A Landau-level droplet of six bosons at L = 17 with Gaussian repulsion: bounds from smaller clusters

Six bosons in the plane are restricted to one Landau level, with orbitals of angular momentum 0, 1, 2, … and total angular momentum L = 17, which leaves 163 states. A pair of relative angular momentum m (even) has the energy V_m = (9/10)^m, as for a Gaussian potential in the lowest level. Bound the least interaction energy E.

Bounds are rounded outwards (lower ones down, upper ones up), the certificate's constant down, and the first term of each S(x) up. Gaps come from the printed numbers.

The energy is Σ V_m n_m, where n_m ≥ 0 is the mean number of pairs with that m, so conditions on the n_m bound it from below. The m of the 15 pairs sum to 6/2 times the part of L that isn't in the centre of mass, so Σ m n_m ≤ 6·17/2 = 51, a mean m ≤ 17/5. The optimum, on the convex hull of V_m, is n₂ = 4.5 and n₄ = 10.5, with V₂ = 0.81 and V₄ = 0.6561, so E ≥ 4.5·0.81 + 10.5·0.6561 → 10.534.

The guiding-centre structure factor at wave number √x is a mean square. Averaged over directions, that says S(x) = 3 exp(x/2) + Σ n_m L_m(x) ≥ 0, with Laguerre's L_m. With the first term rounded up, that optimum has S(1) ≈ 4.95 + 4.5·(−0.500) + 10.5·(−0.625) ≈ −3.9. Imposing it at 19 points up to x = 5 gives 10.664, at n₀ ≈ 2.77, n₄ ≈ 11.19 and n₆ ≈ 1.04 (rounded afterwards). The rounded certificate is V_m ≥ 0.95 − 0.066 m + 0.05 L_m(0.8) for m = 0, 2, …, 16, so E ≥ 15·0.95 − 0.066·51 − 0.05·4.48 ≥ 10.660. The unrounded certificate, which isn't printed, proves the stronger 10.664.

Clusters give another bound. Let e_k(M) be the least energy of k particles with angular momentum M. Any k of the six have the same energy per pair as the whole, and a mean internal M ≤ 17(k − 1)/5, so the lower convex hull of e_k over all M ≤ 17 bounds that energy. Only M near the mean are listed, but the hull also takes in the others, bounded by diagonalization or by the hull for k − 1.
k = 3, mean M ≤ 34/5: for M = 2 to 11, e₃ ≥ 2.715, 2.5725, 2.4706, 2.3484, 2.2052, 2.1562, 2.0283, 1.8906, 1.8745, 1.7533. The hull rests on M = 6 and 9, so E ≥ (15/3)·[(11/15)·2.2052 + (4/15)·1.8906] ≥ 10.606.
k = 4, mean M ≤ 51/5: for M = 6 to 15, e₄ ≥ 4.9162, 4.7583, 4.5919, 4.4695, 4.3241, 4.1853, 4.032, 3.9438, 3.8177, 3.6907. The hull rests on M = 8 and 12, so E ≥ (15/6)·[(9/20)·4.5919 + (11/20)·4.032] ≥ 10.709.
k = 5, mean M ≤ 68/5: for M = 9 to 17, e₅ ≥ 8.011, 7.7983, 7.645, 7.4591, 7.2719, 7.1158, 6.927, 6.7989, 6.6396. The hull rests on M = 13 and 15, so E ≥ (15/10)·[(7/10)·7.2719 + (3/10)·6.927] ≥ 10.752.

From above, the best single configuration, in the orbitals 2⁵ 7¹ (exponents are occupations), has n₀, n₂, …, n₁₄ ≈ 4.45, 3.75, 4.84, 0, 1.95, 0, 0, 0 and, from all its unrounded n_m, E ≤ 11.510. Diagonalization gives 2.90, 3.78, 3.91, 3.77, 0.61, 0.03, 0.0001, 3×10⁻⁶ and E ≤ 10.804.
bound | largest matrix | E ≥ | gap/10.804 | time
pairs | 1 | 10.534 | 2.5% | –
pairs and S(x) | 1 | 10.664 | 1.3% | 3 ms
k = 3 | 16 | 10.606 | 1.8% | 9 ms
k = 4 | 72 | 10.709 | 0.88% | 10 ms
k = 5 | 119 | 10.752 | 0.48% | 20 ms

For L = 14 to 19, the best of these methods, rerun at each L, put E in [11.381, 11.432], [11.171, 11.193], [10.960, 10.992], [10.752, 10.804], [10.545, 10.571], [10.345, 10.438]. So it falls strictly on reaching L = 15, 16, 17, 18 and 19, where the lowest state can't be a centre-of-mass excitation.